A spin-1 Coulomb problem with Rashba coupling, in a Zeeman field

In effective atomic units, H = ½p² + 3(S_xp_y − S_yp_x) − S_z − 1/r, with spin-1 matrices S. Enclose E, the lowest level with J_z = L_z + S_z = 1, in the 2D continuum.

Bounds, including intermediate ones, are rounded outwards (lower ones down, upper ones up), and each ε up to which W ≥ 0 is proved is rounded down. Gaps and percentages come from the printed numbers.

Without the attraction, H₀ has the lowest band ½p² − √((3p_y)² + (3p_x)² + 1²). At its minimum the spin makes an angle with the field whose cosine is 1/9, and the energy is E₀ = −3²/2 − 1²/18 = −41/9.

Absorbing the coupling into a matrix gauge field costs at most (9 + 9)/2, so the diamagnetic inequality gives E ≥ −2 − 9 − 1 = −12. Giving 0.2p² to the attraction puts its lowest level in this sector, n = 1/2, at −2/0.4. Then the band of H₀ − 0.2p² starts at −3²/1.2 − 0.6·1²/18 = −113/15. Together, E ≥ −12.534. From above, the trial function e^(−λr) with n, m, spin = 1/2, 0, +1 has ⟨H⟩ = 0.5λ² − 2λ − 1, and λ = 2 gives E ≤ −3.

To prove E ≥ ε, show that H − ε has no negative eigenvalue. For a share t of the kinetic energy, write H − ε = [t(p² + λ²)/2 − 1/r] + W. The bracket is diagonal in the Sturmians, which are Coulomb functions with the common exponent λ and ⟨1/r⟩ = 1. Its entries are tλn − 1, with n = radial nodes + |m| + ½, so only the first few are negative. If W ≥ 0, then W ≥ WP(PWP)⁻¹PW for any projector P (Aronszajn), and with P on a few Sturmians that leaves a finite matrix. For one function φ, with w = ⟨s, Wφ⟩ on each Sturmian s, the determinant changes sign, so that one negative eigenvalue is lifted, if ⟨φ, Wφ⟩ + Σw²/(tλn − 1) < 0. Sturmians left out of a table have w = 0.

Take t = 0.29, λ = 4 and ε = −8.7. Then the band of H₀ − 0.145p² starts at −3²/1.42 − 0.71·1²/18 ≥ −6.37748. That is at least ε + tλ²/2 = −6.38, so W ≥ 0. For the single Sturmian φ with n, m, spin = 1/2, 0, +1,
  Wφ = [1.42/r + 0.7 + 3(S_xp_y − S_yp_x) − S_z]φ.
The table has each operator's element between s and φ at λ = 1. By scaling, w is their sum with the weights 0.7/4 = 0.175, 3 and −1/4 = −0.25, plus 1.42 for s = φ.
s (n, m, spin) | overlap | S_xp_y − S_yp_x | S_z | w | tλn − 1 | w²/(tλn − 1)
1/2, 0, +1 | 1/2 | 0 | 1/2 | 1.383 | −0.42 | −4.554
3/2, 0, +1 | −1/2 | 0 | −1/2 | 0.03750 | 0.74 | 0.0019
3/2, 1, 0 | 0 | 1/2 | 0 | 1.500 | 0.74 | 3.041
The last column and ⟨φ, Wφ⟩ = 1.383 add up to −0.13 < 0. That lifts the bracket's only negative entry, so E ≥ −8.7.

A mixture φ = Σ c·s does better, at t = 0.21, λ = 4 and ε = −7.79. Then the band of H₀ − 0.105p² starts at −3²/1.58 − 0.79·1²/18 ≥ −5.74010. That covers ε + tλ²/2 = −6.11. With ⟨X⟩ for ⟨s, Xφ⟩ at λ = 4,
  w = ⟨s, Wφ⟩ = 3.16·n·c − 0.21⟨1⟩ + 3⟨S_xp_y − S_yp_x⟩ − ⟨S_z⟩.
s (n, m, spin) | c | ⟨1⟩ | ⟨S_xp_y − S_yp_x⟩ | ⟨S_z⟩ | w | tλn − 1 | w²/(tλn − 1)
1/2, 0, +1 | 20 | 2.6250 | −4.0000 | 2.6250 | 16.424 | −0.58 | −465.08
3/2, 0, +1 | −1 | −2.6250 | 0 | −2.6250 | −1.5638 | 0.26 | 9.4057
3/2, 1, 0 | −8 | −3.000000 | 14.17423 | 0 | 5.2327 | 0.26 | 105.31
5/2, 0, +1 | −1 | −0.37500 | 4.0000 | −0.37500 | 4.5538 | 1.1 | 18.852
5/2, 1, 0 | 0 | 1.7321 | −0.86603 | 0 | −2.9618 | 1.1 | 7.9748
5/2, 2, −1 | 3 | 1.87500 | −9.79796 | −1.87500 | −4.2126 | 1.1 | 16.133
7/2, 0, +1 | 0 | 0.37500 | 0 | 0.37500 | −0.45375 | 1.94 | 0.106
7/2, 1, 0 | 0 | 0 | −2.72474 | 0 | −8.1742 | 1.94 | 34.442
7/2, 2, −1 | 0 | −0.83853 | 0 | 0.83853 | −0.66244 | 1.94 | 0.226
Here Σ cw = 271.0 and the last column sums to −272.6. Their total is negative, so E ≥ −7.79.

Now P takes all Sturmians with n ≤ N. The upper bound is Rayleigh–Ritz's in the same shells, with its own λ, and both are checked in interval arithmetic.
N | functions | λ | t | lower | upper | gap/binding | seconds, given λ
1/2 | 1 | 4.5 | 0.26 | −8.8 | −3.0 | 2.0 | 0.009
3/2 | 3 | 4 | 0.24 | −7.89 | −5.7 | 0.76 | 0.009
5/2 | 6 | 4 | 0.218 | −7.56 | −7.21 | 0.12 | 0.01
9/2 | 12 | 4 | 0.21 | −7.4509 | −7.426 | 0.0086 | 0.009
13/2 | 18 | 4 | 0.21 | −7.44244 | −7.4408 | 5.7e-4 | 0.009
19/2 | 27 | 4 | 0.21 | −7.4418587 | −7.441832 | 9.3e-6 | 0.009
27/2 | 39 | 4 | 0.21 | −7.441849189 | −7.441849095 | 3.3e-8 | 0.01
λ and t are only roughly tuned in each row, so a row can do worse than an earlier bound. The binding energy obeys 2.886293539 ≤ E₀ − E ≤ 2.886293634, and relative gaps use its lower end. The earlier lower bounds fall short of the best upper one by 158% (diamagnetic inequality), 176% (shared kinetic energy), 44% (one-function projection) and 12% (mixture).

Perturbation theory from −2 adds −1 at first order, and −4.5 (|m| = 1) at second order. Its total, −7.5000, is below the best lower bound by 2.0% of the binding energy.

At N = 13/2 and λ = 4, a small t leaves more Sturmians with tλn < 1, and a large t makes W ≥ 0 fail sooner:
t | 1/(tλ) | W ≥ 0 is proved up to ε = | lower
0.02 | 12.5 | −4.807 | none found
0.05 | 5.00 | −5.190 | −7.468
0.1 | 2.50 | −5.850 | −7.4469
0.21 | 1.19 | −7.421 | −7.44244
0.41 | 0.610 | −10.940 | −10.95

The best Ritz function's moments (uncertified), with the first trial's in brackets, are ⟨1/r⟩ ≈ 4.48 (4.00), ⟨r⟩ ≈ 0.417 (0.500), ⟨S_xp_y − S_yp_x⟩ ≈ −3.21 (0) and ⟨S_z⟩ ≈ 0.379 (1.00). The weights of abs(m) = 0, 1 and 2 are 0.4923, 0.3947 and 0.1130.

Varying a factor on the coupling:
factor | E₀ | binding at least | at most
0.3 | −1 | 2.3166 | 2.3167
0.7 | −2.318 | 2.7014 | 2.7015
1 | −41/9 | 2.8862 | 2.8863
1.4 | −8.848 | 3.2299 | 3.2300

The sector's lowest level of H + gS_z is concave in g, and its slope is the mean ⟨S_z⟩. So the chords between lower bounds at ±g and E ≤ −7.441849095 enclose that mean.
g | lower at g | lower at −g | mean ≥ | ≤
0.3 | −7.332786994 | −7.560258535 | 0.363 | 0.395
0.03 | −7.430517040 | −7.453274820 | 0.3777 | 0.3809
0.003 | −7.440711762 | −7.442987550 | 0.37911 | 0.37949